How low can the lattice energy of rigid-ion Cs₂MoO₄ be, over all crystal structures?

Ions are modelled as classical hard spheres with central point charges: Cs⁺ of radius 1.7 Å, Mo⁶⁺ of radius 0.45 Å and O²⁻ of radius 1.4 Å. Two ions that don't overlap have the energy Z_i Z_j/r, with r in Å, so the unit is e²/(4πε₀ Å), about 14.4 eV. The radii only define a model, which needn't reproduce a real compound. Bound E₀, the infimum of the Ewald energy per formula unit over all periodic arrangements with the composition Cs₂MoO₄, at any density and with any cell.

Bounds are rounded outwards (lower ones down, upper ones up), and the separate crystals' energies up. Gaps come from the printed bounds, as does the final percentage saved, which is rounded up.

Onsager spreads each charge over its ion's surface. By Newton's theorem no pair energy changes, and the total with the self-energies Z²/(2R) is a nonnegative field energy. So E₀ ≥ −(2/1.7 + 36/0.45 + 16/1.4)/2 ≈ −(1.1765 + 80 + 11.4286)/2 ≥ −46.4. Shells of like sign may overlap, since that only lowers their repulsion. So the cations' shells can grow by δ if the anions' shrink by δ. The best δ solves 2/(1.7 + δ)² + 36/(0.45 + δ)² = 16/(1.4 − δ)², and δ = 0.66 gives E₀ ≥ −(2/2.36 + 36/1.11 + 16/0.74)/2 ≈ −(0.8475 + 32.4324 + 21.6216)/2 ≥ −27.46.

The contact distances are Cs–Cs 3.4, Cs–Mo 2.15, Cs–O 3.1, Mo–Mo 0.9, Mo–O 1.85, O–O 2.8, and the radius ratios are 1.21 and 0.32. Each structure type (or its antitype) below has its free parameters tuned within a range and is shrunk until ions touch. Only the nearest shells are listed.
type | O around Cs | O around Mo | touching, to 0.5% | volume (Å³) | E, at most
K₂NiF₄ (c/a = 3.29) | 9 at 3.10, 4 at 5.11 | 2 at 1.87, 4 at 2.18 | Cs–O | 136 | −19.31
spinel | 6 at 3.10, 6 at 4.96 | 4 at 2.22, 12 at 4.79 | Cs–O | 198 | −16.27
The first is I4/mmm with a = 4.361 and c/a = 3.291, Cs at (0, 0, 0.346), Mo at (0, 0, 0), O at (0, 1/2, 0) and (0, 0, 0.13). Separate crystals, Cs₂O (fluorite type, −1.625) + MoO₃ (ReO₃ type, −18.089), give −19.71, which is lower.
The K₂NiF₄ type lies 8.15 above the better smearing bound. Overlapping shells account (from unrounded values) for 0.3% (Cs–Cs), and field energy for the rest.

More generally, replace each pair energy by a smooth h_ij(r) that is no larger beyond contact. If the matrix of Fourier transforms ĥ_ij(k) is positive semidefinite, the sum of h over all pairs and self-pairs is a sum of squares over k, so E₀ ≥ −[2h_CsCs(0) + h_MoMo(0) + 4h_OO(0)]/2. A semidefinite program takes h_ij as a Gaussian-smoothed pair energy plus a polynomial in r² times a Gaussian, and interval arithmetic verifies it. Its dual is the relaxed optimum, a set of neighbour shells (uncertified, and counted only above 0.02 neighbours) that no crystal need have. Gaps are relative to the best lattice energy found.
method | O touching Cs | O touching Mo | h_CsCs(0), h_MoMo(0), h_OO(0) | lower bound | gap | seconds (per Gaussian width)
ionic radii | – | – | 0.588, 80.000, 2.857 | −46.4 | 135% | –
shifted radii | – | – | 0.4237, 32.4324, 5.4054 | −27.46 | 39% | –
degree 3 | 0 | 7.88 | 0.477, 22.570, 5.541 | −22.85 | 16% | 1.4
degree 7 | 0.68 | 7.3 | 0.371, 23.162, 5.154 | −22.26 | 13% | 1.9
degree 15 | 1.11 | 7.19 | 0.356, 23.058, 5.158 | −22.21 | 13% | 4.8
degree 23 | 1.1 | 7.19 | 0.356, 23.058, 5.158 | −22.21 | 13% | 6.1
So −22.21 ≤ E₀ ≤ −19.71.

nearest shells | relaxed optimum | K₂NiF₄ type
Cs around Cs | 5.51 at 7.14 | 4 at 4.14, 4 at 4.36
Mo around Cs | 1.07 at 4.76, 2.54 at 8.07 | 4 at 3.79, 1 at 4.97
O around Cs | 1.1 at 3.10, 2.94 at 5.09 | 9 at 3.10, 4 at 5.11
Mo around Mo | 8.33 at 3.54, 6.33 at 4.39 | 4 at 4.36, 4 at 6.17
O around Mo | 7.19 at 1.85, 29.5 at 3.83 | 2 at 1.87, 4 at 2.18
O around O | 12.3 at 2.80, 13.1 at 4.27 | 4 at 2.87, 2 at 3.08
Without the hard cores between like charges, the bound falls to −24.62, and the optimum has O–O pairs at 1.97.

So forming Cs₂MoO₄ from the separate crystals above can save at most 13% of their lattice energy.